Temple and Lehmann bounds for the Hellmann pseudopotential in the p wave

In the continuum in three dimensions, H = −½∇² + V(r) in atomic units, with V(r) = −1/r + 5e^(−0.1r)/r. Bound the lowest level E with ℓ = 1, using N-term polynomials in r times r² e^(−0.05r) or in r² times r² e^(−0.0007r²) as reduced radial functions. Errors are relative to the binding energy.

Bounds are rounded outwards (lower ones down, upper ones up), and Temple's parameter ρ is rounded down. Errors and the gap come from the printed numbers.

Temple's bound, E ≥ ⟨H⟩ − σ²/(ρ − ⟨H⟩) with σ² = ⟨H²⟩ − ⟨H⟩², follows from (H − E)(H − ρ) ≥ 0. It needs a ρ above ⟨H⟩ and no higher than the rest of this sector's spectrum. Interval arithmetic shows V + 1/r² ≥ −0.006393 + 0.000256/sinh²(0.016r) − 0.02399232 sech²(0.016r). That Pöschl–Teller potential, a constant plus ½[α²s(s − 1)/sinh²(αr) − α²b(b + 1) sech²(αr)] with α = 0.016, s = 2 and b = 13.2, adds ½[−α²(b − s − 2n)²] to that constant for n nodes. It therefore has its second level at −0.006393 + ½[−(0.016·9.2)²] ≈ −0.017227, so take ρ = −0.0173. For reference, node counting gives −0.0199362 < E < −0.0199361. The tables give the N-term Ritz upper bound, that state's variance and Temple bound, and Lehmann's lower bound. Brackets give errors from the middle of the node count's interval.

For u = r² e^(−0.05r), Hu/u = −0.9/r − 0.00125 + 5e^(−0.1r)/r. ⟨1/r⟩ = 1/40 = 0.025 and ⟨e^(−0.1r)/r⟩ = 1/640 = 0.0015625, so ⟨H⟩ ≈ −0.0159375. The square is 0.81/r² + 0.00225/r + 0.0000015625 − 9e^(−0.1r)/r² − 0.0125e^(−0.1r)/r + 25e^(−0.2r)/r², so ⟨H²⟩ ≈ 0.00067500 + 0.00005625 + 0.00000156 − 0.00093750 − 0.00001953 + 0.00077160 ≈ 0.0005474 and σ² ≈ 0.0002934. As ⟨H⟩ isn't below ρ, there is no lower bound yet.
With u normalized and ru added, the matrices of 1, H and H² are S ≈ [[1, 50], [50, 3000]], H ≈ [[−0.0159375, −0.80625], [−0.80625, −44.3438]] and G ≈ [[0.000547386, 0.015565], [0.015565, 0.723011]]. From the unrounded entries, Ritz's equation is λ² + 0.0230625λ + 0.000113379 ≈ 0.
N | Ritz | its σ² | its Temple bound | Lehmann
1 | −0.0159 (20%) | 0.000293 | none | none
2 | −0.0159 (20%) | 0.000244 | none | none
3 | −0.017625 (12%) | 0.00003803 | −0.135 (577%) | −0.0958 (381%)
4 | −0.01885 (5.4%) | 0.0000352 | −0.0416 (109%) | −0.0349 (75%)
6 | −0.01928 (3.3%) | 0.000119 | −0.0794 (298%) | −0.0282 (41%)
8 | −0.01956 (1.9%) | 0.0000192 | −0.0281 (41%) | −0.0218 (9.3%)
At N = 8 (70 ms), the Ritz state's innermost 1% of probability carries 80% of σ², and its outermost 1% carries 8%.

For u = r² e^(−0.0007r²), Hu/u = −1/r + 0.0035 − 0.00000098r² + 5e^(−0.1r)/r. ⟨1/r⟩ = √14/(75√π) ≈ 0.02814672, ⟨r²⟩ = 12500/7 ≈ 1785.714 and ⟨e^(−0.1r)/r⟩ ≈ 0.001618366, so ⟨H⟩ ≈ −0.0183049. The square is 1/r² − 0.007/r + 0.00001225 + 0.00000196r − 0.00000000686r² + 0.0000000000009604r⁴ − 10e^(−0.1r)/r² + 0.035e^(−0.1r)/r − 0.0000098r e^(−0.1r) + 25e^(−0.2r)/r², so ⟨H²⟩ ≈ 0.00093333 − 0.00019703 + 0.00001225 + 0.00007881 − 0.00001225 + 0.00000429 − 0.00088407 + 0.00005664 − 0.00000973 + 0.00049468 ≈ 0.00047692 and σ² ≈ 0.0001419. Temple subtracts 0.0001419/0.001005 ≈ 0.1412.
Adding r²u gives S ≈ [[1, 1785.71], [1785.71, 4464290]], H ≈ [[−0.0183049, −33.3682], [−33.3682, −75826.1]] and G ≈ [[0.000476924, 0.641806], [0.641806, 1331.47]]. From the unrounded entries, Ritz's equation is λ² + 0.0300840λ + 0.000215251 ≈ 0. Lehmann's bound, the best Temple bound in the span, is the root below ρ of det(G − ρH − λ(H − ρS)), here λ² + 0.0696325λ + 0.000134111 ≈ 0.
N | Ritz | its σ² | its Temple bound | Lehmann
1 | −0.018304 (8.2%) | 0.0001419 | −0.160 (703%) | −0.160 (703%)
2 | −0.01836 (7.9%) | 0.0001058 | −0.1182 (493%) | −0.0677 (240%)
3 | −0.018921 (5.1%) | 0.00004259 | −0.0452 (127%) | −0.0253 (27%)
4 | −0.01940 (2.7%) | 0.0000161 | −0.0271 (36%) | −0.0220 (10%)
6 | −0.01983 (0.53%) | 2.61×10⁻⁶ | −0.02087 (4.7%) | −0.02070 (3.8%)
8 | −0.019912 (0.12%) | 3.39×10⁻⁶ | −0.0213 (6.8%) | −0.02055 (3.1%)
At N = 8 (2.4 s), the Ritz state's innermost 1% of probability carries 89% of σ², and its outermost 1% carries 3%. The node count's ρ = −0.01422 would take Lehmann's bound to −0.019991 (0.28%).

With ρ = −0.0173, the tables give at best −0.02055 ≤ E ≤ −0.019912, a gap of 3.2%.